Is there a gap in a qubit chain with the move 010 ↔ 100?

Each site of an infinite chain has the states |0⟩, |1⟩, and H = Σhᵢ, where hᵢ acts on 3 consecutive sites as P₁ + P₂, with orthogonal projectors on
P₁: 3|010⟩ − |100⟩
P₂: the span of |001⟩, |101⟩
Bound Δ, the infimum of the positive spectrum over all finite defects and domain walls between zero-energy states.

All bounds are rounded outwards (lower ones down, upper ones up). The percentage width comes from the printed bounds, as does the percentage after “at least”, which is rounded down.

The moves conserve the count N(1). Up to period 3, the repeating patterns on which no term acts are 0 and 1.

Upper bounds. H maps a finite defect in such patterns only to other shapes and positions of it, and any positive level among these is at least Δ (z is the Bloch phase per step, tried at ±1). A search of hundreds of defects for low levels gave these examples:
- …000 1 000… only hops, in steps of 1. On it 10H = 20 − 3z − 3z⁻¹. At z = 1 this is 7/5.
- …111 00 111… and …111 010 111… form a closed class, which stays in place. On it 10H = [[11,−3], [−3,29]]. Here the lowest level is (20 − 3√10)/10 ≤ 1.052.
- …000 111… cannot move. On it H = 1.
- …111 000… reaches more than 1000 shapes. Keeping 3, 10, 40, 200, 1000 of them, always adding the narrowest neighbour (widths up to 3, 5, 7, 10, 12), and minimizing ⟨H²⟩/⟨H⟩, which ignores zero modes, gives Δ ≤ 0.0545, 0.0526785, 0.0526766, 0.0526766, 0.0526766.

On 4 sites, h₁+h₂ splits the strings on which it acts into connected classes:
0001 (and 3 more with this spectrum): 1
0010 0100 1000: [[19,−3,0], [−3,10,−3], [0,−3,1]]/10, characteristic polynomial (x − 1)(100x² − 200x + 1), eigenvalues (10 − 3√11)/10, 1, (10 + 3√11)/10
0101 1001: [[19,−3], [−3,11]]/10, eigenvalues 1, 2
1010 1100: [[19,−3], [−3,1]]/10, characteristic polynomial 10x² − 20x + 1, eigenvalues (10 − 3√10)/10, (10 + 3√10)/10

On 5 sites, h₁+h₂+h₃ has these classes:
00001 (and 8 more with this spectrum): 1
00010 00100 01000 10000: [[19,−3,0,0], [−3,20,−3,0], [0,−3,10,−3], [0,0,−3,1]]/10, characteristic polynomial (x − 1)(50x³ − 200x² + 196x − 1), eigenvalues 0.00513, 1, 1.70, 2.30
00101 01001 10001: [[29,−3,0], [−3,20,−3], [0,−3,11]]/10, characteristic polynomial (x − 2)(100x² − 400x + 301), eigenvalues (20 − 3√11)/10, 2, (20 + 3√11)/10
01010 01100 10010 10100 11000: [[28,−3,−3,0,0], [−3,1,0,0,0], [−3,0,20,−3,0], [0,0,−3,20,−3], [0,0,0,−3,1]]/10, eigenvalues 0.0526, 0.0665, 1.68, 2.26, …
01011 10011: [[19,−3], [−3,11]]/10, eigenvalues 1, 2
10101 11001: [[29,−3], [−3,11]]/10, characteristic polynomial 10x² − 40x + 31, eigenvalues (20 − 3√10)/10, (20 + 3√10)/10
11010 11100: [[19,−3], [−3,1]]/10, characteristic polynomial 10x² − 20x + 1, eigenvalues (10 − 3√10)/10, (10 + 3√10)/10

A short certificate, checked exactly, is M = 0.242{h₂,h₃} + 0.758{h₃,h₄} + 0.015{h₁,h₃} + 0.985{h₂,h₄} + {h₁,h₄} + ΣᵢΣ_P aᵢ(P) Pᵢ ≥ 0, where h = ΣP:
projector | a₁, a₂, a₃, a₄ | 1 − Σa
P₁ | 0.001, 0.016, 0.258, 0.682 | 0.043
P₂ | 0.012, 0.185, 0.759, 0.001 | 0.043
The anticommutators have total weight 1 at each distance up to 3, as in H², and farther terms commute and have products ≥ 0. So the translates of M add up to at most H² − 0.043H, and Δ ≥ 0.043.

Lower bounds. Let εₘ be the least nonzero level of m consecutive terms with open ends. Terms more than 2 apart commute, so their products are ≥ 0, and ‖h‖ ≤ 1. Squaring the block and adding its translates, as Knabe did, then gives Δ ≥ (mεₘ − 2²)/(m − 2), which no length below makes positive. More flexibly, a semidefinite program makes Σᵢⱼhᵢhⱼ/(m − |i − j|) − γΣhᵢ/m + Y⊗1 − 1⊗Y ≥ 0 on the block, where Y acts on the excited states of m − 1 terms, within each class of strings that they connect. Over all translates Y cancels and only distant products are missing, so H² ≥ γH and Δ ≥ γ.
m | largest matrix | εₘ ≥ | in the class of | unknowns in Y | γ | seconds
3 | 5 | 0.00512 | 00010 | 16 | 0.0512 | 0.05
4 | 9 | 0.00513 | 000010 | 49 | 0.0526703 | 0.09
5 | 14 | 0.00513 | 0000010 | 140 | 0.0526762 | 0.2
6 | 28 | 0.00513 | 00000010 | – | not run | 0.03
7 | 48 | 0.00513 | 000000010 | – | not run | 0.05
8 | 90 | 0.00513 | 0000000010 | – | not run | 0.1
9 | 165 | 0.00513 | 00000000010 | – | not run | 0.2

What mattered at m = 5. Each version of that inequality is limited by a worst block state (uncertified), whose products at distance 0, 1, … add up to about the best γ, in units of its energy. With Y = 0 it has 15, 18, 66, 1, ≈0% of its energy on successive terms, whereas Y forces equal shares.
version | % of its energy in the leading parts of h | products by distance | γ
Y = 0 | P₁: 81, P₂: 19 | 1.000, −0.493, −0.910, 0.026, 0.001 | none
no products beyond distance 2 | P₁: 53, P₂: 47 | 1.0000, −0.9968, 0.0493 | 0.05247
full | P₁: 53, P₂: 47 | 1.0000, −0.9970, 0.0495, 0.0002, ≈0 | 0.0526762

So 0.0526762 ≤ Δ ≤ 0.0526766, a width of under 0.001% of the upper bound. The level ε₉ ≤ 0.00514, with 47, 52, 1, ≈0, ≈0, ≈0, ≈0, ≈0, ≈0% of its energy on successive terms, lies at least 90% below Δ: the ends put it inside the bulk gap.